Moment hierarchy for the spin-1/2 anisotropic XY model in a field on a partly triangle-decorated prismatic pentagonal lattice, J = (1, 1, 1, 1), η = 0.25, h = 1.5

Spins 1/2 with Pauli matrices X, Y, Z sit on the infinite prismatic pentagonal lattice with an extra site joined to both ends of each bond of one kind. Its 2D cell has four sites (A, B1, B2, C), and B2(−1,0) is B2 shifted by (−1,0) cells. Each cell's seven bonds form four symmetry classes:
class 1, J₁ = 1: B1–B2, B1–B2(−1,0) (original bonds, making chains)
class 2, J₂ = 1: A–B1, A–B2(0,−1) (original bonds, making three-site paths)
class 3, J₃ = 1: A–A(1,0) (original bonds, making chains)
class 4, J₄ = 1: A–C, A–C(1,0) (making chains)
H = Σ J (XᵢXⱼ + η YᵢYⱼ) − h Σ Zᵢ counts each bond once, with η = 0.25 and h = 1.5. Bound the ground-state energy per site, e.

Bounds and proved ranges are rounded outwards (lower ends down, upper ends up). Gaps and percentages come from the printed numbers.

Let x₁, x₂, x₃, x₄ be the means of ⟨XX⟩ over each class, y₁, y₂, y₃, y₄ those of ⟨YY⟩ over each class and m(A), m(B), m(C) those of ⟨Z⟩ over each letter's sites. Then e = 0.5 x₁ + 0.5 x₂ + 0.25 x₃ + 0.5 x₄ + 0.125 y₁ + 0.125 y₂ + 0.0625 y₃ + 0.125 y₄ − 0.375 m(A) − 0.75 m(B) − 0.375 m(C). Squares give a first bound. Products are symmetrized, so that anticommuting strings cancel, and a string outside H is bounded by ±1.
Call A site 0 and B1, B2(0,−1), A(1,0), A(−1,0), C, C(1,0) sites 1 to 6, with T₁ = X₀X₁+X₀X₂, T₂ = X₀X₃+X₀X₄, T₃ = X₀X₅+X₀X₆, T₄ = Y₀Y₁+Y₀Y₂, T₅ = Y₀Y₃+Y₀Y₄, T₆ = Y₀Y₅+Y₀Y₆ and T₇ = Z₀. For V = −1.44 − 0.34 T₁ − 0.14 T₂ − 0.08 T₅ − 0.16 T₆ + T₇,
  0 ≤ V² = 2.0736 + 0.9792 T₁ + 0.4032 T₂ + 0.2304 T₅ + 0.4608 T₆ − 2.88 T₇ + 0.1156 T₁² + 0.0952 T₁T₂ + 0.0544 T₁T₅ + 0.1088 T₁T₆ − 0.68 T₁T₇ + 0.0196 T₂² + 0.0224 T₂T₅ + 0.0448 T₂T₆ − 0.28 T₂T₇ + 0.0064 T₅² + 0.0256 T₅T₆ − 0.16 T₅T₇ + 0.0256 T₆² − 0.32 T₆T₇ + T₇².
On average T₁ = 2x₂, T₂ = 2x₃, T₅ = 2y₃, T₆ = 2y₄, T₇ = m(A), T₁² ≤ 4, T₁T₂ ≤ 4, T₁T₅ = 0, T₁T₆ = 0, T₁T₇ = 0, T₂² ≤ 4, T₂T₅ ≤ 2, T₂T₆ = 0, T₂T₇ = 0, T₅² ≤ 4, T₅T₆ ≤ 2 + 2y₄, T₅T₇ = 0, T₆² ≤ 4, T₆T₇ = 0 and T₇² = 1, so 1.9584 x₂ + 0.8064 x₃ + 0.4608 y₃ + 0.9728 y₄ − 2.88 m(A) ≥ −4.2192.
Call B1 site 0 and B2, B2(−1,0), A sites 1 to 3, with T₁ = X₀X₁+X₀X₂, T₂ = X₀X₃, T₃ = Y₀Y₁+Y₀Y₂, T₄ = Y₀Y₃ and T₅ = Z₀. For V = −1.46 − 0.33 T₁ − 0.34 T₂ − 0.09 T₃ − 0.16 T₄ + T₅,
  0 ≤ V² = 2.1316 + 0.9636 T₁ + 0.9928 T₂ + 0.2628 T₃ + 0.4672 T₄ − 2.92 T₅ + 0.1089 T₁² + 0.2244 T₁T₂ + 0.0594 T₁T₃ + 0.1056 T₁T₄ − 0.66 T₁T₅ + 0.1156 T₂² + 0.0612 T₂T₃ + 0.1088 T₂T₄ − 0.68 T₂T₅ + 0.0081 T₃² + 0.0288 T₃T₄ − 0.18 T₃T₅ + 0.0256 T₄² − 0.32 T₄T₅ + T₅².
On average T₁ = 2x₁, T₂ = x₂, T₃ = 2y₁, T₄ = y₂, T₅ = m(B), T₁² ≤ 4, T₁T₂ ≤ 2, T₁T₃ ≤ 2, T₁T₄ = 0, T₁T₅ = 0, T₂² = 1, T₂T₃ = 0, T₂T₄ ≤ 1, T₂T₅ = 0, T₃² ≤ 4, T₃T₄ ≤ 2, T₃T₅ = 0, T₄² = 1, T₄T₅ = 0 and T₅² = 1, so 1.9272 x₁ + 0.9928 x₂ + 0.5256 y₁ + 0.4672 y₂ − 2.92 m(B) ≥ −4.4748.
Call C site 0 and A, A(−1,0) sites 1 to 2, with T₁ = X₀X₁+X₀X₂, T₂ = Y₀Y₁+Y₀Y₂ and T₃ = Z₀. For V = −1.14 − 0.67 T₁ + T₃,
  0 ≤ V² = 1.2996 + 1.5276 T₁ − 2.28 T₃ + 0.4489 T₁² − 1.34 T₁T₃ + T₃².
On average T₁ = 2x₄, T₃ = m(C), T₁² = 2 + 2x₃, T₁T₃ = 0 and T₃² = 1, so 0.8978 x₃ + 3.0552 x₄ − 2.28 m(C) ≥ −3.1974.
Multiplying by 0.1278, 0.2515 and 0.1637 and adding gives e ≥ −2.18805 + R, with the remainder R = 0.01531 x₁ + 0.00003 x₂ − 0.00003 x₃ − 0.00014 x₄ − 0.00719 y₁ + 0.0075 y₂ + 0.00361 y₃ + 0.00068 y₄ − 0.00694 m(A) − 0.01562 m(B) − 0.00177 m(C) (rounded away from zero). Since x₁ ≥ −1, x₂ ≥ −1, x₃ ≤ 1, x₄ ≤ 1, y₁ ≤ 1, y₂ ≥ −1, y₃ ≥ −1, y₄ ≥ −1, m(A) ≤ 1, m(B) ≤ 1 and m(C) ≤ 1, R ≥ −0.05882. So e ≥ −2.2469.

Any state bounds e from above. These repeat a unit along the given cell vectors, perhaps with commuting or disjoint gates on top, so that interval arithmetic can evaluate them on the infinite lattice.
optimized unit | repeated by | e ≤
eight unentangled spins | (1,0) (1,−2) | −1.7129
eight spins with 14 commuting gates exp(−iθSᶻSᶻ), one a bond, in local axes | (1,0) (1,−2) | −1.7196
two 12-site clusters | (3,0) (2,−2) | −1.7187
one 16-site cluster joined by three 4-site and one 3-site gate | (2,0) (1,−2) | −1.7216

The matrix ⟨P†Q⟩ over any list of operators is positive semidefinite in every state. A ground state averaged over symmetries keeps its energy, so entries can be equated under translations and 4 point operations, and many vanish or coincide by spin symmetries and time reversal. Optimizing over the remaining entries, or moments, is a semidefinite program, whose dual certificate is verified in interval arithmetic. Lists are centred on A, B1 and C, with 1 included, and reach is the sum of an operator's sites' distances from the centre, in bonds. For example, with A, B1, A(1,0), C as sites 0 to 3, the matrix's real part includes
P \ Q | X₀ | X₁ | X₂ | iZ₀Y₂ | iZ₀Y₃
X₀ | 1 | x₂ | x₃ | y₃ | y₄
X₁ | x₂ | 1 | ⟨X₁X₂⟩ | 0 | 0
X₂ | x₃ | ⟨X₁X₂⟩ | 1 | −⟨Z₀Z₂⟩ | 0
iZ₀Y₂ | y₃ | 0 | −⟨Z₀Z₂⟩ | 1 | ⟨Y₂Y₃⟩
iZ₀Y₃ | y₄ | 0 | 0 | ⟨Y₂Y₃⟩ | 1

rung | operators added (how many at each centre) | moments | e ≥ | relative gap to −1.7216 | seconds
1 | X, Y, Z to reach 1 (21+12+9); H's own bond strings to reach 1 (12+6+4) | 67 | −1.8957 | 10% | <0.1
2 | X, Y, Z to reach 3 (105+90+75); H's own bond strings to reach 4 (52+34+26) | 790 | −1.7396 | 1.0% | 0.5
3 | other Pauli strings on bonds to reach 2 (56+21+21) | 1286 | −1.7309 | 0.54% | 1
4 | X, Y, Z to reach 5 (273+243+219); H's own bond strings to reach 5 (84+70+58); other Pauli strings on bonds to reach 4 (182+119+91) | 4356 | −1.7277 | 0.35% | 25

Starting from rung 3's −1.7309, each group of operators is either dropped or extended by one shell, and the extensions' gains were used to choose rung 4:
operators | e ≥ if dropped | next reach (how many) | moments | e ≥ if extended
X, Y, Z | −1.8861 | 4 (183+153+129) | 1856 | −1.7297
H's own bond strings | −1.7353 | 5 (84+70+58) | 1737 | −1.7309
other Pauli strings on bonds | −1.7396 | 3 (140+84+77) | 2108 | −1.7290
Dropping X, Y, Z costs most, 0.1552 or 1669% of that rung's gap. Of the extensions that were run, that of other Pauli strings on bonds gains most, 0.0019 or 20% of that rung's gap.

Rung 4 raises the −2.2469 worked out above to −1.7277, with a separate certificate that isn't printed. So −1.7277 ≤ e ≤ −1.7216, which is 0.0087 to 0.0148 below the unentangled state's −1.7129. Diagonalizing 16 sites with periods (3,−1) (1,1) gives an uncertified −1.6836, which the upper bound rules out for the infinite lattice. Minimizing and maximizing a mean under rung 3 and e ≤ −1.7216 bounds it too.
symmetry-averaged mean | rung 4, uncertified | best trial state | proved range
x₁ | −0.633 | −0.686 | −0.769 to −0.437
x₂ | −0.561 | −0.570 | −0.684 to −0.410
x₃ | 0.166 | 0.400 | not run
x₄ | −0.381 | −0.467 | not run
y₁ | 0.056 | 0.020 | not run
y₂ | 0.097 | 0.056 | not run
y₃ | 0.071 | 0.055 | not run
y₄ | 0.102 | 0.094 | not run
m(A) | 0.700 | 0.732 | not run
m(B) | 0.598 | 0.561 | not run
m(C) | 0.817 | 0.771 | 0.660 to 0.940
XX on A–B2 (2 steps) | 0.477 | not run | 0.279 to 0.645
XX on A–B1(1,0) (2 steps) | −0.380 | not run | −0.628 to −0.025
XX on A–B2(1,0) (3 steps) | 0.401 | not run | −0.041 to 0.637
XX on A–A(0,1) (3 steps) | −0.372 | not run | not run
XX on A–C(0,1) (4 steps) | 0.352 | not run | not run

At other values of h, rung 3 and a state with commuting gates, its repeating unit and angles chosen afresh for each row, give these bounds, beside some of the rung's uncertified means:
h | e ≥ | e ≤ | relative gap | m(A) | m(B) | m(C) | XX on A–B2
0 | −1.2709 | −1.2671 | 0.30% | 0.00 | 0.00 | 0.00 | 0.96
0.5 | −1.3188 | −1.3134 | 0.41% | 0.19 | 0.16 | 0.25 | 0.93
1 | −1.4662 | −1.4590 | 0.49% | 0.38 | 0.33 | 0.58 | 0.76
2 | −2.1348 | −2.1059 | 1.4% | 0.87 | 0.88 | 0.96 | 0.14
2.5 | −2.6009 | −2.5864 | 0.56% | 0.93 | 0.95 | 0.98 | 0.06
3.5 | −3.5696 | −3.5642 | 0.15% | 0.97 | 0.98 | 0.99 | 0.03